Ground-space overlaps and the gap of a 5-state chain with a matrix-product ground state

On an infinite chain with the states |0⟩, |1⟩, |2⟩, |3⟩, |4⟩, Ω has amplitudes ⋯A(s₁)A(s₂)⋯, where
A(0) = [[0,0,1], [−1,0,0], [0,−2,0]]
A(1) = [[0,0,2], [1,0,0], [0,1,0]]
A(2) = [[0,0,1], [−2,0,0], [0,1,0]]
A(3) = [[1,0,0], [0,−1,0], [0,0,−1]]
A(4) = [[0,1,0], [0,0,−1], [−1,0,0]]
In H = Σhᵢ, each h projects 2 adjacent sites on the kernel of their density matrix in Ω. Bound the bulk gap Δ.

All bounds are rounded outwards (lower ones down, upper ones up). Percentages come from the printed bounds.

The entries of A(s₁)A(s₂) give the 2-site states that occur in Ω:
(1,1): −|04⟩ − 2|14⟩ − |24⟩ + |33⟩ − |40⟩ + |41⟩ − 2|42⟩
(1,2): −2|00⟩ + |01⟩ + |02⟩ − 4|10⟩ + 2|11⟩ + 2|12⟩ − 2|20⟩ + |21⟩ + |22⟩ + |34⟩ − |43⟩
(1,3): −|03⟩ − 2|13⟩ − |23⟩ + |30⟩ + 2|31⟩ + |32⟩ − |44⟩
(2,1): −|03⟩ + |13⟩ − 2|23⟩ + |30⟩ − |31⟩ + 2|32⟩ + |44⟩
(2,2): −|04⟩ + |14⟩ − 2|24⟩ + |33⟩ + 2|40⟩ − |41⟩ − |42⟩
(2,3): −|00⟩ − 2|01⟩ − |02⟩ + |10⟩ + 2|11⟩ + |12⟩ − 2|20⟩ − 4|21⟩ − 2|22⟩ + |34⟩ + |43⟩
(3,1): 2|00⟩ − 2|01⟩ + 4|02⟩ − |10⟩ + |11⟩ − 2|12⟩ − |20⟩ + |21⟩ − 2|22⟩ + |34⟩ − |43⟩
(3,2): 2|03⟩ − |13⟩ − |23⟩ + 2|30⟩ − |31⟩ − |32⟩ − |44⟩
(3,3): 2|04⟩ − |14⟩ − |24⟩ + |33⟩ − |40⟩ − 2|41⟩ − |42⟩
They span 9 of 25 dimensions. Products of length 2 span all 3×3 matrices and 3 sites have exactly 9 zero-energy states. So on any longer stretch those differ only by their end indices, and Ω is the infinite chain's only one.

Lower bounds. Let εₘ be the least nonzero level of m consecutive terms with open ends. Terms more than 1 apart commute, so their products are ≥ 0, and ‖h‖ ≤ 1. Squaring the block and adding its translates, as Knabe did, then gives Δ ≥ (mεₘ − 1)/(m − 1), which no length below makes positive. A semidefinite program also finds a γ for which H² − γH splits into positive m-term pieces and positive distant products, so Δ ≥ γ.
m | largest matrix | εₘ ≥ | unknowns in the program | γ | seconds
2 | 47 | 0.2331 | 56 | fails (≈ −0.24) | 0.07
3 | 219 | 0.2507 | 2322 | 0.0675 | 6

The transfer map E(X) = ΣA(s)XA(s)ᵀ is [[1,1,6], [6,1,1], [1,6,1]] on X₁₁,X₂₂,X₃₃ and [[−1,−1,−1], [1,1,1], [−1,1,−1]] on X₁₂,X₂₃,X₃₁ (likewise transposed). From (x + 2)²x²(x − 1)²(x − 8)(x² + 5x + 25) = 0 its top eigenvalue is λ = 8, with left eigenvector L = diag(1, 1, 1) and right R = diag(1, 1, 1). The next in modulus is 5.00e^(±0.67πi), so the correlation length is 2.13.

Inner products of n-site ground states are entries of Eⁿ, here block by block:
E²: [[13,38,13], [13,13,38], [38,13,13]]; [[1,−1,1], [−1,1,−1], [3,1,3]]
E³: [[254,129,129], [129,254,129], [129,129,254]]; [[−3,−1,−3], [3,1,3], [−5,1,−5]]
They fix δ = ‖G_XY G_YZ − G_XYZ‖, where G projects on the zero-energy states of adjacent stretches X, Y, Z. Following Fannes, Nachtergaele and Werner, cover the chain by blocks XY of m terms, s = |X| = |Z| sites apart. Each is at least εₘ(1 − G), and those projectors add up to an operator with gap at least 1 − 2δ. Averaging over the s placements gives Δ ≥ (s/m)εₘ(1 − 2δ):
2+1+2 sites: δ ≤ 0.606, no bound
2+2+2 sites: δ ≤ 0.384, Δ ≥ (2/3)·0.2507·0.232 ≥ 0.0387
Nachtergaele's martingale method instead sorts an excitation by the leftmost site Z at which it leaves the ground space. If YZ has n sites and m terms, X is infinite and δ√n < 1, then Δ ≥ εₘ(1 − δ√n)²/m:
∞+2+1 sites: δ ≤ 0.342, δ√3 ≤ 0.593, Δ ≥ 0.2331·0.407²/2 ≥ 0.0193
∞+3+1 sites: δ ≤ 0.214, δ√4 ≤ 0.428, Δ ≥ 0.2507·0.572²/3 ≥ 0.0273

One site has density matrix [[6,−1,1,0,0], [−1,6,1,0,0], [1,1,6,0,0], [0,0,0,3,0], [0,0,0,0,3]]/24. A single mode Σₓe^(ikx)(Oₓ − ⟨O⟩)Ω is orthogonal to Ω, so Δ is at most its energy f/S, where f and S are the Fourier sums over all x of ⟨O₀†HOₓ⟩ and of the connected Cₓ = ⟨O₀†Oₓ⟩. The 9 best distinct bounds from the |s⟩⟨t|, with k the best multiple of π/2 or π/3 for each O:
O | ⟨O⟩ | C₀, C₁, C₂ | f | k | S | Δ ≤
|0⟩⟨1| | −1/24 | 143/576, −13/576, −65/4608 | 0.341 + 0.00229 cos k | 2π/3 | 0.343 | 0.991
|0⟩⟨2| | 1/24 | 143/576, −13/576, −65/4608 | 0.3438 + 0.01556 cos k | 2π/3 | 0.3434 | 0.979
|1⟩⟨0| | −1/24 | 143/576, −13/576, −65/4608 | 0.344 − 0.00120 cos k | 2π/3 | 0.343 | 1.01
|1⟩⟨2| | 1/24 | 143/576, −13/576, −65/4608 | 0.342 − 0.0103 cos k | 2π/3 | 0.343 | 1.02
|2⟩⟨0| | 1/24 | 143/576, −13/576, −65/4608 | 0.351 + 0.0126 cos k | 2π/3 | 0.343 | 1.01
|2⟩⟨3| | 0 | 1/8, −1/48, 7/768 | 0.1612 − 0.02360 cos k | π | 163/864 | 0.980
|3⟩⟨2| | 0 | 1/4, −1/48, 7/768 | 0.3026 − 0.01056 cos k | π | 271/864 | 0.999
|3⟩⟨3| | 1/8 | 7/64, 0, 0 | 0.1508 − 0.05903 cos k | 0 | 7/64 | 0.840
|4⟩⟨4| | 1/8 | 7/64, 0, 0 | 0.14967 − 0.059561 cos k | 0 | 7/64 | 0.824
Optimizing a plane wave of one tensor that replaces the A's on 1, 2, 3 sites (36, 180, 900 parameters, 7 s) gives Δ ≤ 0.0946, 0.0909, 0.0903 at k = 2π/3.

So 0.0675 ≤ Δ ≤ 0.0903, a width of 25% of the upper bound. Overlapping blocks reach 43% of the upper bound, and the martingale method 30%.